Sturmian bounds for Li₂H₆¹¹⁺ as a piece of the simple cubic lattice

Nuclei 1–8, of charges 1, 1, 3, 1, 1, 1, 3, 1, are fixed at (0,0,1), (1,0,0), (1,0,1), (1,1,1), (2,0,1), (2,1,0), (2,1,1) and (3,1,1), in units of 0.6. An electron in ℝ³, at distances r₁, …, r₈ from them, has H = −½Δ − 1/r₁ − 1/r₂ − 3/r₃ − 1/r₄ − 1/r₅ − 1/r₆ − 3/r₇ − 1/r₈ in atomic units. We enclose its ground energy E.

Bounds are rounded outwards (lower ones down, upper ones up), and the ratios Mv/v up for E's lower bound and down for its upper one. Gaps and percentages of −E come from the printed bounds.

The point group C₂ makes the sites within {1,8}, {2,6}, {3,7} and {4,5} equivalent. The table gives the distances Rᵢⱼ, the potential of the other charges Zⱼ, and ⟨H⟩ (rounded up) in each nucleus's own 1s orbital. Distances, overlaps and matrices are shown rounded, but used unrounded.
site | to 1 | to 2 | to 3 | to 4 | to 5 | to 6 | to 7 | to 8 | Σ Zⱼ/Rᵢⱼ | 1s energy
1 | 0 | 0.849 | 0.6 | 0.849 | 1.2 | 1.47 | 1.34 | 1.90 | 11.6 | −8.27
2 | 0.849 | 0 | 0.6 | 0.849 | 0.849 | 0.849 | 1.04 | 1.47 | 13.3 | −8.94
3 | 0.6 | 0.6 | 0 | 0.6 | 0.6 | 1.04 | 0.849 | 1.34 | 11.9 | −15.8
4 | 0.849 | 0.849 | 0.6 | 0 | 0.849 | 0.849 | 0.6 | 1.2 | 15.5 | −9.46
Site 3 gives E ≤ −15.8, and merging all 12 units of charge gives E ≥ −72.

In the inner product of −½Δ + k²/2, k/rᵢ = Σₙ Pᵢₙ/n, where Pᵢₙ projects on the n² Sturmians of shell n about site i (hydrogen orbitals, all with exponent k). So H ≥ −k²/2 exactly when K = Σ ZᵢPᵢₙ/n is at most k (Birman–Schwinger). Past shell N, replacing 1/n by 1/(N+1) raises K and gives a lower bound on E, while replacing it by 0 gives an upper bound. As Σₙ Pᵢₙ = 1, either leaves a finite matrix.

For N = 1, K ≤ 6 + ½Σ ZᵢPᵢ₁, and that sum's nonzero eigenvalues are those of Mᵢⱼ = S(Rᵢⱼ)Zⱼ, with the overlap S(R) = (1+kR)e^(−kR). For a positive v, the top one lies between the least and greatest (Mv)ᵢ/vᵢ (Collatz–Wielandt). At k = 7.6, S(0.6) = 0.058, S(0.849) = 0.012, S(1.04) = 0.0033, S(1.2) = 0.0011 and the rest are under 0.0005. Here are M, with its columns summed over equivalent sites, and a v:
M | 1,8 | 2,6 | 3,7 | 4,5 | v | Mv/v
1 | 1.000 | 0.012 | 0.176 | 0.013 | 1 | 1.377
2 | 0.012 | 1.012 | 0.184 | 0.024 | 1 | 1.417
3 | 0.059 | 0.061 | 3.035 | 0.116 | 2 | 3.154
4 | 0.013 | 0.024 | 0.349 | 1.012 | 1 | 1.747
So K ≤ 6 + 3.154/2 ≤ 7.6, and E ≥ −28.88.
For the upper bound, K ≥ Σ ZᵢPᵢ₁. At k = 4, S(0.6) = 0.308, S(0.849) = 0.148, S(1.04) = 0.081, S(1.2) = 0.048, S(1.34) = 0.030, S(1.47) = 0.019 and S(1.90) = 0.0043. Here are M, with its columns summed over equivalent sites, and a v:
M | 1,8 | 2,6 | 3,7 | 4,5 | v | Mv/v
1 | 1.004 | 0.167 | 1.015 | 0.195 | 1 | 4.605
2 | 0.167 | 1.148 | 1.168 | 0.295 | 1 | 5.406
3 | 0.338 | 0.389 | 3.443 | 0.617 | 3 | 4.096
4 | 0.195 | 0.295 | 1.851 | 1.148 | 2 | 4.168
So K reaches 4.096 ≥ 4, and E ≤ −8.

More shells, with k tuned, give these bounds in interval arithmetic. Only functions invariant under C₂ are needed, as the ground state is positive.
N | functions | tail 12/(N+1) | lower | upper | gap/(−E) | time
1 | 4 | 6 | −28.4 | −8.3 | 115% | 20 ms
2 | 20 | 4 | −19.9 | −12.6 | 42% | 20 ms
3 | 56 | 3 | −18.2 | −15.6 | 15% | 20 ms
4 | 120 | 12/5 | −17.74 | −16.82 | 5.3% | 30 ms
6 | 364 | 12/7 | −17.56 | −17.32 | 1.4% | 0.1 s
8 | 816 | 4/3 | −17.510 | −17.413 | 0.56% | 0.5 s
10 | 1540 | 12/11 | −17.494 | −17.442 | 0.30% | 2.3 s
From N = 6 to 10 the gap falls like N^−3.0. The upper bound passes site 3's −15.8 by N = 4. An uncertified Ritz calculation in 398 Gaussians gives −17.475.

A cut only misprices the weight beyond it. Here, uncertified, are the N = 10 trial state's weights ⟨Pᵢₙ⟩ in percent, the Gaussians' ⟨1/rᵢ⟩ = −∂E/∂Zᵢ, and the same derivative of the N = 2 lower bound.
site | n=1 | 2 | 3 | 4 | 5 | n>5 | ⟨1/rᵢ⟩ | at N=2
1 | 1.9 | 11.9 | 28.3 | 28.2 | 15.2 | 14.5 | 1.12 | 1.82
2 | 5.0 | 23.4 | 38.2 | 21.2 | 5.7 | 6.5 | 1.40 | 1.89
3 | 35.5 | 29.1 | 20.5 | 9.5 | 2.4 | 3.0 | 2.31 | 3.41
4 | 15.4 | 41.8 | 32.5 | 5.8 | 2.0 | 2.5 | 1.88 | 2.15
So ⟨−½Δ⟩ ≈ −17.47 + 2×1.12 + 2×1.40 + 6×2.31 + 2×1.88 ≈ 5.2. Cutting only some sites from 8 shells to 2 drops the lower bound from −17.51 to −18.12 for {1,8} (3.5% of −E), −18.05 for {3,7} (3.1%), −17.86 for {2,6} (2.0%) and −17.64 for {4,5} (0.75%).

Changing the charge of {1,8}, at N = 8:
charge | E
0.25 | [−15.837, −15.762]
0.5 | [−16.392, −16.310]
0.75 | [−16.949, −16.860]
1 | [−17.510, −17.413]
1.25 | [−18.08, −17.96]
1.5 | [−18.65, −18.52]
E is concave in it, with slope −2⟨1/r₁⟩. So the chords from 1 to 0.25 and 1.5 prove 1.0 ≤ ⟨1/r₁⟩ ≤ 1.24.